Magnetization steps of spins 3/2 on a triangulated polyhedron with 12 vertices

All 12 sites have spin s = 3/2. H = Σ J Sᵢ·Sⱼ over 30 bonds:
J = 1 on the path 1–2–…–12, 1–3, 1–5, 1–12, 2–11, 2–12, 3–5, 3–7, 3–11, 4–6, 4–7, 5–8, 5–12, 6–8, 7–9, 7–11, 8–10, 8–12, 9–11, 10–12
Bound the lowest energy E(S) of each total spin. With M the total Sᶻ, which M are provably the ground state's in H − hM?

Bounds on E(S) are rounded outwards (lower ones down, upper ones up), and the largest ε is rounded up. Gaps, steps and percentages come from the printed numbers.

The polarized state has E(18) = 30×2.25 = 67.5. A magnon Σ uᵢS⁻ᵢ lowers this by ε if εuᵢ = Σⱼ J sⱼ(uᵢ − uⱼ). Here Σⱼ J sⱼ is 6 on {1,2,4,6,9,10} and 9 on {3,5,7,8,11,12}, which leads to ε(ε − 6)(ε − 9)²(ε² − (27/2)ε + 135/4)²(ε² − (39/2)ε + 351/4)² = 0. The largest ε is the top root of ε² − (39/2)ε + 351/4, just under 12.4542 (2-fold). With each spin split into 2s spins 1/2, magnons are bosons whose hard cores and SᶻSᶻ repulsion (J > 0) only raise the energy, so E(18 − k) ≥ 67.5 − 12.4542k, and ε is the saturation field.

For S = 15, split H − 11.5M into solvable pieces, whose minima add up to a lower bound. S(A) sums the spins on the sites A, and a ⊗ b → c gives the sizes of two spins and of their sum. M′ is a piece's own M:
  0.5 S₃·S(2,4) − 2.25M′ is least at 3/2 ⊗ 3 → 7/2: 0.5×0 − 2.25×(7/2) = −7.875; likewise S₅·S(1,6), S₇·S(4,9), S₈·S(6,10), S₁₁·S(2,9) and S₁₂·S(1,10)
  0.25 S(1,2,3)² − 2.25M′ is least at spin 7/2: 0.25×15.75 − 2.25×(7/2) = −3.9375; likewise S(1,2,12)², S(4,5,6)², S(4,6,7)², S(8,9,10)² and S(9,10,11)²
  0.25 S(1,3,5)² − 1.75M′ is least at spin 5/2: 0.25×8.75 − 1.75×(5/2) = −2.1875; likewise S(2,11,12)², S(3,4,5)², S(6,7,8)², S(7,8,9)² and S(10,11,12)²
  0.5 S(3,7,11)² − 3.5M′ is least at spin 5/2: 0.5×8.75 − 3.5×(5/2) = −4.375; likewise S(5,8,12)²
Bonds in several pieces get their full J: 2×0.5 = 1 on 1–2, 1–3, 1–5, 1–12, 3–5 (and bonds equivalent by symmetry). The pieces' fields total 4×2.25 + 1.75 = 10.75 on 1, 2, 4, 6, 9, 10; 3.5 + 2×2.25 + 2×1.75 = 11.5 on 3, 5, 7, 8, 11, 12. The field missing on single spins costs at most 6×0.75×(3/2) = 6.75. Subtract the squares' s(s+1) terms, 45. The sum is −6×7.875 − 6×3.9375 − 6×2.1875 − 2×4.375 − 6.75 − 45 = −144.5, so at M = S, E(S) ≥ −144.5 + 11.5S.

A moment bound minimizes ⟨H⟩ requiring only ⟨O†O⟩ ≥ 0 for spin polynomials O of a given degree, and that S² acts as S(S+1) in the moments used. From degree 2 it also uses two facts about a sector's lowest state: ⟨[H, Sᵢ·Sⱼ×Sₖ]⟩ = 0, and ⟨[O, [H, O]]⟩ ≥ 0 for O = Σ c Sᵢ·Sⱼ. At S = 15 the sizes are 14 (<0.1 s) and 408 (0.5 s) moments. Certified bounds on E(S), with the pieces retuned for each S:
S | multiplets | magnons ≥ | pieces ≥ | degree 1 ≥ | degree 2 ≥ | trial ≤
17 | 11 | 55.04 | 54.00 | 33.67 | 54.80 | 55.05
16 | 66 | 42.59 | 40.50 | 22.69 | 42.96 | 43.38
15 | 286 | 30.13 | 28.00 | 12.51 | 31.94 | 32.45
14 | 989 | 17.68 | 16.50 | 3.12 | 21.76 | 22.40
13 | 2871 | 5.22 | 6.00 | −5.48 | 12.40 | 13.12
12 | 7216 | −7.23 | −4.50 | −13.32 | 3.87 | 4.62
11 | 16,016 | −19.68 | −12.00 | −20.41 | −3.85 | −3.03
10 | 31,812 | −32.14 | −19.50 | −26.77 | −10.76 | −9.89
9 | 57,068 | −44.59 | −26.07 | −32.43 | −16.87 | −15.97
8 | 93,016 | −57.05 | −31.50 | −37.41 | −22.21 | −21.26
7 | 138,216 | −69.50 | −36.00 | −41.75 | −26.80 | −25.85
6 | 187,396 | −81.96 | −40.48 | −45.47 | −30.70 | −29.76
5 | 231,308 | −94.41 | −44.25 | −48.61 | −33.96 | −33.03
4 | 258,192 | −106.86 | −48.00 | −51.19 | −36.61 | −35.70
3 | 256,816 | −119.32 | −50.25 | −53.23 | −38.69 | −37.87
2 | 220,286 | −131.77 | −52.50 | −54.75 | −40.23 | −39.49
1 | 149,226 | −144.23 | −52.50 | −55.75 | −41.24 | −40.58
0 | 52,844 | −156.68 | −52.50 | −56.26 | −41.72 | −41.14

Relative to the spectrum's width, about 67.5 + 41.14 = 108.64, the worst gaps to the trial energies are 106% for magnons (at S = 0), 12% for pieces (at S = 2), 20% for degree 1 (at S = 17) and 0.87% for degree 2 (at S = 7).

M = S is lowest wherever its trial energy − hS is below the lower bound − hS′ of every other spin S′. That proves these steps below saturation:
  M = 16 between h = 43.38 − 31.94 = 11.44 and 55.04 − 43.38 = 11.66
  M = 17 between h = 55.05 − 42.96 = 12.09 and 67.5 − 55.05 = 12.45
The widest of these, at 17/18 of the full M, spans 2.9% of the saturation field. The table leaves M = 0, 1, 2, 3, 4, 5, 6, 7, 8, 9, 10, 11, 12, 13, 14 and 15 undecided.